Consistent marginals for the spin-(½, 1) XXZ sawtooth chain

Each cell n ∈ ℤ has spins aₙ and bₙ of lengths ½ and 1 (ħ = 1), and

H = Σₙ [−(aˣₙbˣₙ + aʸₙbʸₙ) − (bˣₙaˣₙ₊₁ + bʸₙaʸₙ₊₁) − 2 (aᶻₙbᶻₙ + bᶻₙaᶻₙ₊₁) + 1.5 (aˣₙaˣₙ₊₁ + aʸₙaʸₙ₊₁) + 3 aᶻₙaᶻₙ₊₁].

Bound the ground-state energy per cell, e, by requiring a cluster's density matrix to look translation invariant.

Gaps and percentages come from the printed, rounded numbers.

On the consecutive sites a₁, b₁, a₂, b₂, a₃, b₃ (written a₁…b₃), sharing each term equally among its copies gives

K = −(1/3) (aˣ₁bˣ₁ + aʸ₁bʸ₁ + aˣ₂bˣ₂ + aʸ₂bʸ₂ + aˣ₃bˣ₃ + aʸ₃bʸ₃) − (1/2) (bˣ₁aˣ₂ + bʸ₁aʸ₂ + bˣ₂aˣ₃ + bʸ₂aʸ₃) − (2/3) (aᶻ₁bᶻ₁ + aᶻ₂bᶻ₂ + aᶻ₃bᶻ₃) − bᶻ₁aᶻ₂ − bᶻ₂aᶻ₃ + (3/4) (aˣ₁aˣ₂ + aʸ₁aʸ₂ + aˣ₂aˣ₃ + aʸ₂aʸ₃) + (3/2) (aᶻ₁aᶻ₂ + aᶻ₂aᶻ₃),

whose translates add up to H. The lowest sectors of K begin at −1.68601 for total Sᶻ = ±3/2 (35 states), −1.644 for ±5/2 (18) and −1.655 for ±7/2 (6). So e ≥ −1.687 (bounds are verified and rounded outwards). Averaged over translations, the true state has the same reduced density matrix (marginal) on a₁…b₂ and a₂…b₃, and minimizing ⟨K⟩ under that condition raises the bound to −1.417. To see what matters, each row below requires one more operator to have the same mean on all its copies in the cluster. Each was picked for its gain and simplicity, from up to 13 tried at that step.

operator | copies' means in the previous optimal density matrix | e ≥ | part of the full gain so far
aᶻₙbᶻₙ | −0.29, −0.28, 0.49 | −1.490 | 73%
aˣₙbˣₙ + aʸₙbʸₙ | −0.05, −0.02, 0.28 | −1.419 | 99%

The multipliers of these conditions add terms that cancel between translates. Rounded, they give the certificate

K′ = −0.5 (aˣ₁bˣ₁ + aʸ₁bʸ₁) − 0.5 (aˣ₂bˣ₂ + aʸ₂bʸ₂) − 0.5 (bˣ₁aˣ₂ + bʸ₁aʸ₂) − 0.5 (bˣ₂aˣ₃ + bʸ₂aʸ₃) − aᶻ₁bᶻ₁ − aᶻ₂bᶻ₂ − bᶻ₁aᶻ₂ − bᶻ₂aᶻ₃ + 0.75 (aˣ₁aˣ₂ + aʸ₁aʸ₂) + 0.75 (aˣ₂aˣ₃ + aʸ₂aʸ₃) + 1.5 aᶻ₁aᶻ₂ + 1.5 aᶻ₂aᶻ₃.

The cluster also holds b₃, which this operator leaves free but the sectors count. On |½, 1, ½, 1, ½, 0⟩, |½, 1, ½, 1, −½, 1⟩, |½, 1, ½, 0, ½, 1⟩, |½, 1, −½, 1, ½, 1⟩, |½, 0, ½, 1, ½, 1⟩, |−½, 1, ½, 1, ½, 1⟩ the matrix is [[−1.25, 0, 0, 0, 0, 0], [0, −1, −0.25√2, 0.375, 0, 0], [0, −0.25√2, −0.25, −0.25√2, 0, 0], [0, 0.375, −0.25√2, −0.75, −0.25√2, 0.375], [0, 0, 0, −0.25√2, −0.25, −0.25√2], [0, 0, 0, 0.375, −0.25√2, −1]]. The lowest sectors of K′ begin at −1.4212 for total Sᶻ = ±3/2, −1.4212 for ±5/2 and −1.4212 for ±7/2. The lowest is a root of 128λ³ + 256λ² + 68λ − 53. So e ≥ −1.422. The last row's −1.419 uses the multipliers before rounding, and the full −1.417 uses all the conditions, in separate certificates.

On a₁…a₄, equal shares give −1.37976, and equal marginals on a₁…a₃ and a₂…a₄ give −1.375.

operator | copies' means in the previous optimal density matrix | e ≥ | part of the full gain so far
aˣₙaˣₙ₊₁ + aʸₙaʸₙ₊₁ | −0.243, −0.306, −0.243 | −1.375 | 100%

Rounded, the multipliers of these conditions give

K″ = −(1/3) (aˣ₁bˣ₁ + aʸ₁bʸ₁) − (1/3) (aˣ₂bˣ₂ + aʸ₂bʸ₂) − (1/3) (aˣ₃bˣ₃ + aʸ₃bʸ₃) − (1/3) (bˣ₁aˣ₂ + bʸ₁aʸ₂) − (1/3) (bˣ₂aˣ₃ + bʸ₂aʸ₃) − (1/3) (bˣ₃aˣ₄ + bʸ₃aʸ₄) − (2/3) aᶻ₁bᶻ₁ − (2/3) aᶻ₂bᶻ₂ − (2/3) aᶻ₃bᶻ₃ − (2/3) bᶻ₁aᶻ₂ − (2/3) bᶻ₂aᶻ₃ − (2/3) bᶻ₃aᶻ₄ + (7/12) (aˣ₁aˣ₂ + aʸ₁aʸ₂) + (1/3) (aˣ₂aˣ₃ + aʸ₂aʸ₃) + (7/12) (aˣ₃aˣ₄ + aʸ₃aʸ₄) + aᶻ₁aᶻ₂ + aᶻ₂aᶻ₃ + aᶻ₃aᶻ₄.

On |½, 1, ½, 1, ½, 1, −½⟩, |½, 1, ½, 1, ½, 0, ½⟩, |½, 1, ½, 1, −½, 1, ½⟩, |½, 1, ½, 0, ½, 1, ½⟩, |½, 1, −½, 1, ½, 1, ½⟩, |½, 0, ½, 1, ½, 1, ½⟩, |−½, 1, ½, 1, ½, 1, ½⟩ the matrix is [[−13/12, −(1/6)√2, 7/24, 0, 0, 0, 0], [−(1/6)√2, −7/12, −(1/6)√2, 0, 0, 0, 0], [7/24, −(1/6)√2, −11/12, −(1/6)√2, 1/6, 0, 0], [0, 0, −(1/6)√2, −7/12, −(1/6)√2, 0, 0], [0, 0, 1/6, −(1/6)√2, −11/12, −(1/6)√2, 7/24], [0, 0, 0, 0, −(1/6)√2, −7/12, −(1/6)√2], [0, 0, 0, 0, 7/24, −(1/6)√2, −13/12]]. The lowest sectors of K″ begin at −1.364 for total Sᶻ = ±2, −1.37497 for ±3 and −1.375 for ±4. So e ≥ −1.375.

Matrix-product states of bond dimension χ give e ≤ −1.328 (χ = 2), −1.334 (χ = 4) and −1.335 (χ = 8 to 32). The best product state found has −1.2639, so the correlation energy is about 0.0711. The table's three lower bounds impose no condition, equal means for the terms of H, and equal marginals. The gap from the third to −1.335 is given relative to the correlation energy.

best cluster tried of each length | states | no condition | terms of H | marginals | gap | time
a₁b₁a₂ | 12 | −1.5 | −1.5 | −1.5 | 232% | 0.5 s
a₁…b₂ | 36 | −2.016 | −1.5 | −1.5 | 232% | 0.07 s
a₁…a₃ | 72 | −1.422 | −17/12 | −17/12 | 115% | 0.1 s
a₁…b₃ | 216 | −1.687 | −1.417 | −1.417 | 115% | 0.2 s
a₁…a₄ | 432 | −1.37976 | −1.375 | −1.375 | 56% | 0.5 s

Hence −1.375 ≤ e ≤ −1.335. On a₁…a₄, operators outside H add nothing to the digits of −1.375.

uncertified mean | optimum on 6 spins | on 7 | trial state
aˣₙbˣₙ + aʸₙbʸₙ | 0.000 | 0.000 | 0.014
bˣₙaˣₙ₊₁ + bʸₙaʸₙ₊₁ | 0.000 | 0.000 | 0.014
aᶻₙbᶻₙ | 0.167 | 0.250 | 0.255
bᶻₙaᶻₙ₊₁ | 0.167 | 0.250 | 0.255
aˣₙaˣₙ₊₁ + aʸₙaʸₙ₊₁ | −0.333 | −0.250 | −0.211
aᶻₙaᶻₙ₊₁ | −0.083 | 0.000 | 0.009

The optimum has entropy 1.00 bits on a₁…b₃ but 1.92 on a₁…b₂, a drop that no translation-invariant state can have. On a₁…a₄ the drop is 0.81 bits.

With coefficient g on O = aᶻₙaᶻₙ₊₁, equal marginals within a₁…a₄ and freshly optimized trial states with χ ≤ 16 give:

g | e ≥ | e ≤ | product state | gap | ⟨O⟩ at the optimum | in the trial state
0.75 | −1.812501 | −1.812499 | −1.812500 | too little correlation energy | 0.250 | 0.250
1.5 | −1.625001 | −1.624999 | −1.625000 | too little correlation energy | 0.250 | 0.250
3 | −1.375 | −1.335 | −1.2639 | 56% | 0.000 | 0.010
4.5 | −1.500 | −1.442 | −1.292 | 39% | −0.162 | −0.127
6 | −1.780 | −1.723 | −1.633 | 63% | −0.206 | −0.220